A four-state model of the dipole moment μ_y of HAlCl, bounded by hand

HAlCl lies in the yz plane, with z pointing from Al to Cl and H on the +y side. It has Al–H = 1.61 Å, Al–Cl = 2.13 Å and ∠HAlCl = 116°. Take the Coulomb Hamiltonian Ĥ of 9 electrons (22 more are frozen) in 8 orbitals: 10a′² 11a′² 3a″² 12a′² 13a′¹ of Hartree–Fock (ROHF) in cc-pVDZ, and the 3 virtual combinations closest to the STO-3G space. A is the dipole moment μ_y, Σqy over all charges q, about the centre of nuclear charge (in D).

Keep only the ROHF determinant Φ and the normalized parts 10a′² → 14a′² of ĤΦ, 10a′ → 13a′ of AΦ and 10a′ 13a′ → 4a″² of ĤΦ. In that order, rounding defines a finite model. With rows separated by semicolons, the energy above Φ's, in 0.01 Eh, is
H = [0, 5, 0, 3; 5, 130, 0, 0; 0, 0, 38, 4; 3, 0, 4, 71],
and A = −0.563 + 0.1B, with
B = [0, 0, 17, 0; 0, 8, 0, 0; 17, 0, 46, 0; 0, 0, 0, −13].
Enclose ⟨B⟩ in the lowest eigenvector ψ of H, whose eigenvalue is E₀. Bounds are rounded outwards.

The bounds on s² and 2sΔ, and the second proof's energy U, are rounded up before they are used. Widths and the percentage come from the printed numbers.

Without its first row and column, H has Gershgorin discs that start at 130, 38 − 4 = 34 and 71 − 4 = 67. By interlacing, its second eigenvalue is at least β = 34. The discs of B give −17 ≤ B ≤ 63. A trial vector with mean energy U and variance σ² is within an angle of ψ whose sine s obeys s² ≤ σ²/(σ² + (β − U)²). If B has mean b and variance Δ² in it, splitting ψ along and across it gives b − 2sΔ − s²(b + 17) ≤ ⟨B⟩ ≤ b + 2sΔ + s²(63 − b).

Φ itself has U = b = 0, σ² = 5² + 3² = 34 and Δ² = 17² = 289. So s² ≤ 34/(34 + 34²) ≈ 0.0286, 2sΔ ≤ 5.75, and ⟨B⟩ lies in [−7, 8].

First-order perturbation theory gives (1, −5/130, 0/38, −3/71), and 20 times that rounds to v = (20, −1, 0, −1). Then v·v = 402, Hv = (−8, −30, −4, −11) and Bv = (0, −8, 340, 13), so U = −119/402 ≈ −0.29602, σ² = 1101/402 − U² ≈ 2.6512, b = −5/402 ≈ −0.012 and Δ² = 115833/402 − b² ≈ 288.1. So s² ≤ 2.6512/(2.6512 + 34.296²) ≈ 0.00225, 2sΔ ≤ 1.62, and ⟨B⟩ lies in [−1.7, 1.8].

Correcting each entry but the first by its residual over H_ii − U gives (20, −1 + 30.3/130.3, 4/38.3, −1 + 11.3/71.3), and 5 times that rounds to v = (100, −4, 1, −4). Then v·v = 10033, Hv = (−32, −20, 22, 20) and Bv = (17, −32, 1746, 52), so U = −3178/10033 ≈ −0.316755, σ² = 2308/10033 − U² ≈ 0.12971, b = 3366/10033 ≈ 0.335 and Δ² = 3052533/10033 − b² ≈ 304.1. So s² ≤ 0.12971/(0.12971 + 34.317²) ≈ 0.000111, 2sΔ ≤ 0.368, and ⟨B⟩ lies in [−0.04, 0.72].

A second proof needs no gap. If H + λB − L is positive, its mean in ψ gives λ⟨B⟩ ≥ L − E₀ ≥ L − U, with U = −0.3167 from the last v. Each L is just under the lowest eigenvalue of H + λB, found numerically, at the best of 12 round λ of each sign. For λ = 0.02 and L = −0.3191 that matrix is [0.3191, 5, 0.34, 3; 5, 130.4791, 0, 0; 0.34, 0, 39.2391, 4; 3, 0, 4, 71.0591]. Eliminating from the last row up, exactly but shown rounded, leaves [0.19244, 5, 0.17113; 5, 130.4791, 0; 0.17113, 0, 39.01394], then [0.19169, 5; 5, 130.4791], and finally 0.19169 − 5²/130.4791 ≈ 9×10⁻⁵. All pivots are positive, so ⟨B⟩ ≥ (−0.3191 + 0.3167)/0.02 = −0.12.

For λ = −0.02 and L = −0.3248 that matrix is [0.3248, 5, −0.34, 3; 5, 130.1648, 0, 0; −0.34, 0, 37.4048, 4; 3, 0, 4, 71.5848]. Eliminating from the last row up, exactly but shown rounded, leaves [0.19907, 5, −0.50763; 5, 130.1648, 0; −0.50763, 0, 37.18129], then [0.19214, 5; 5, 130.1648], and finally 0.19214 − 5²/130.1648 ≈ 8×10⁻⁵. All pivots are positive, so ⟨B⟩ ≤ (−0.3248 + 0.3167)/(−0.02) = 0.405.

The second proof's interval is 1.4 times narrower than the first proof's best. Together they put ⟨B⟩ in [−0.04, 0.405], and this model's ⟨A⟩ in [−0.567, −0.5225] D. Diagonalization (uncertified) gives E₀ = −0.3188, a second eigenvalue of 37.5 against β = 34, and ⟨B⟩ = 0.139, of whose size the width is 320%. With all ²A′ states of these orbitals, ⟨A⟩ would be −0.39; the bounds cover neither the truncation nor the rounding.